Is Seidl's plan optimal for four electrons with a softened Coulomb repulsion?

On a continuous line, the unit cells from x = 0 to 12 have constant densities ρ = A 0.5, B 0.3, C 0.15, D 0.15, E 0.3, F 0.5, G 0.6, H 0.55, J 0.35, K 0.2, L 0.15, M 0.25. Pairs at distance d repel with w = 1/√(d² + 16). V is the least mean repulsion of any plan, a joint distribution of the 4 positions with density ρ.

Bounds on V are rounded outwards (lower ones down, upper ones up), and percentages come from the printed numbers. Numbers after “at least” are rounded down, and those after “within” up, as is the constant κ.

With ∫xρ = 23.05 and ∫x²ρ ≈ 174.33, the mean d² of a pair is at most (2/3)(174.33 − 531.3/4) ≈ 27.7, which would need a fixed centre of mass. As w is falling and convex in d², V ≥ 0.907.

The running totals of ρ are 0.5, 0.8, 0.95, 1.1, 1.4, 1.9, 2.5, 3.05, 3.4, 3.6, 3.75, 4. Seidl's plan puts particles where they reach t, t + 1, t + 2 and t + 3, for t uniform in (0, 1), moving linearly through
t | positions | repulsion, at the unrounded positions
0 | 0, 3.33, 6.17, 7.91 | 1.039
0.05 | 0.1, 3.67, 6.25, 8 | 1.044
0.1 | 0.2, 4, 6.33, 8.14 | 1.048
0.4 | 0.8, 5, 6.83, 9 | 1.044
0.5 | 1, 5.2, 7, 9.5 | 1.028
0.6 | 1.33, 5.4, 7.18, 10 | 1.018
0.75 | 1.83, 5.7, 7.45, 11 | 0.991
0.8 | 2, 5.8, 7.55, 11.2 | 0.990
0.9 | 2.67, 6, 7.73, 11.6 | 1.004
0.95 | 3, 6.08, 7.82, 11.8 | 1.011
1 | 3.33, 6.17, 7.91, 12 | 1.019
Integrating over t gives V ≤ 1.024976. The plan would be optimal if w were convex in d, but w is concave below d ≈ 2.83. The tangent at d = 5.09 stays under w down to 0, and using it on that stretch makes w convex and gives V ≥ 1.002638. The two differ because neighbours come within 1.73.

A plan on cell centres becomes a continuous one, with the same distances, when all particles slide together across their cells. This one gives V ≤ 1.0243:
probability | cells | d | repulsion, rounded
0.05 | ADHH | 3, 7, 7, 4, 4, 0 | 0.2000 + 0.1240 + 0.1240 + 0.1768 + 0.1768 + 0.2500 = 1.0516
0.3 | AEHJ | 4, 7, 8, 3, 4, 1 | 0.1768 + 0.1240 + 0.1118 + 0.2000 + 0.1768 + 0.2425 = 1.0319
0.15 | AFGK | 5, 6, 9, 1, 4, 3 | 0.1562 + 0.1387 + 0.1015 + 0.2425 + 0.1768 + 0.2000 = 1.0157
0.05 | BFGK | 4, 5, 8, 1, 4, 3 | 0.1768 + 0.1562 + 0.1118 + 0.2425 + 0.1768 + 0.2000 = 1.0641
0.15 | BFGL | 4, 5, 9, 1, 5, 4 | 0.1768 + 0.1562 + 0.1015 + 0.2425 + 0.1562 + 0.1768 = 1.0100
0.05 | BFGM | 4, 5, 10, 1, 6, 5 | 0.1768 + 0.1562 + 0.0928 + 0.2425 + 0.1387 + 0.1562 = 0.9632
0.05 | BGGM | 5, 5, 10, 0, 5, 5 | 0.1562 + 0.1562 + 0.0928 + 0.2500 + 0.1562 + 0.1562 = 0.9676
0.1 | CFHM | 3, 5, 9, 2, 6, 4 | 0.2000 + 0.1562 + 0.1015 + 0.2236 + 0.1387 + 0.1768 = 0.9968
0.05 | CGGM | 4, 4, 9, 0, 5, 5 | 0.1768 + 0.1768 + 0.1015 + 0.2500 + 0.1562 + 0.1562 = 1.0175
0.05 | DDHJ | 0, 4, 5, 4, 5, 1 | 0.2500 + 0.1768 + 0.1562 + 0.1768 + 0.1562 + 0.2425 = 1.1585

For a lower bound, take any plan and round each coordinate up or down at random, independently and without bias, to a mesh of spacing h. That adds a variance of h²/6 on average, so if w″ ≤ κ the repulsion rises by at most κh²/6 for each pair, or κh² in all. Here w″ peaks at d² = 24, and κ = 0.00317 suffices. Whatever the plan, each cell's weight goes equally to its ends, giving node occupations m. So for any potential u on the nodes, the rounded plan costs at least the mesh bound, Σmu + min(repulsion − Σu), minimized over all their configurations. For h = 1, with an optimal u rounded:
x = 0, 1, 2, 3, 4, 5, 6, 7, 8, 9, 10, 11, 12: m = 0.25, 0.4, 0.225, 0.15, 0.225, 0.4, 0.55, 0.575, 0.45, 0.275, 0.175, 0.2, 0.125; u = 0.0098, 0.0554, 0.1053, 0.1578, 0.1849, 0.2085, 0.2217, 0.2143, 0.1936, 0.1512, 0.0967, 0.0468, 0
Rounded down, Σmu is 0.59711 and the minimum is 0.42183, with particles at 3, 3, 8 and 9.

Finer meshes, with upper bounds from sliding plans across cells of side h (the best of which stands for V in gap/V), give
h | nodes | mesh bound | κh², rounded up | V ≥ | V ≤ | gap/V | time
1 | 13 | 1.0189 | 0.0032 | 1.0157 | 1.0243 | 0.84% | 0.03 s
1/2 | 25 | 1.02096 | 0.00080 | 1.02016 | 1.02215 | 0.19% | 0.05 s
1/4 | 49 | 1.02131 | 0.00020 | 1.02111 | 1.02164 | 0.052% | 0.2 s
1/8 | 97 | 1.021421 | 0.000050 | 1.021371 | 1.021503 | 0.013% | 3 s

In the finest mesh plan, particles can coincide, and the centre of mass has variance 0.37, against 0.72 in Seidl's. A particle's mean distance to its nearest neighbour, by its cell, is (uncertified)
cell | A | B | C | D | E | F | G | H | J | K | L | M
Seidl's plan | 3.95 | 4.00 | 3.45 | 2.71 | 2.08 | 1.77 | 1.85 | 1.76 | 1.96 | 2.50 | 3.18 | 3.82
mesh plan | 4.09 | 4.31 | 3.11 | 1.86 | 2.86 | 1.31 | 0.90 | 0.99 | 1.09 | 2.81 | 4.16 | 4.53

The best of these bounds are 1.021371 ≤ V ≤ 1.021503, so Seidl's plan is too high by at least 0.33%. Changing the range in w = 1/√(d² + s), and taking the better of the mesh h = 1/8 and the bounds from Seidl's plan:
s | V ≥ | V ≤ | Seidl's plan | which is
1 | 1.5850 | 1.5851 | 1.5851 | optimal, as the tangent at d = 1.28 leaves w unchanged at all its distances
6.25 | 1.27336 | 1.27362 | 1.27362 | within 0.021%, but not proved optimal
42.25 | 0.75107 | 0.75113 | 0.75502 | too high by at least 0.51%
144 | 0.46172 | 0.46175 | 0.46348 | too high by at least 0.37%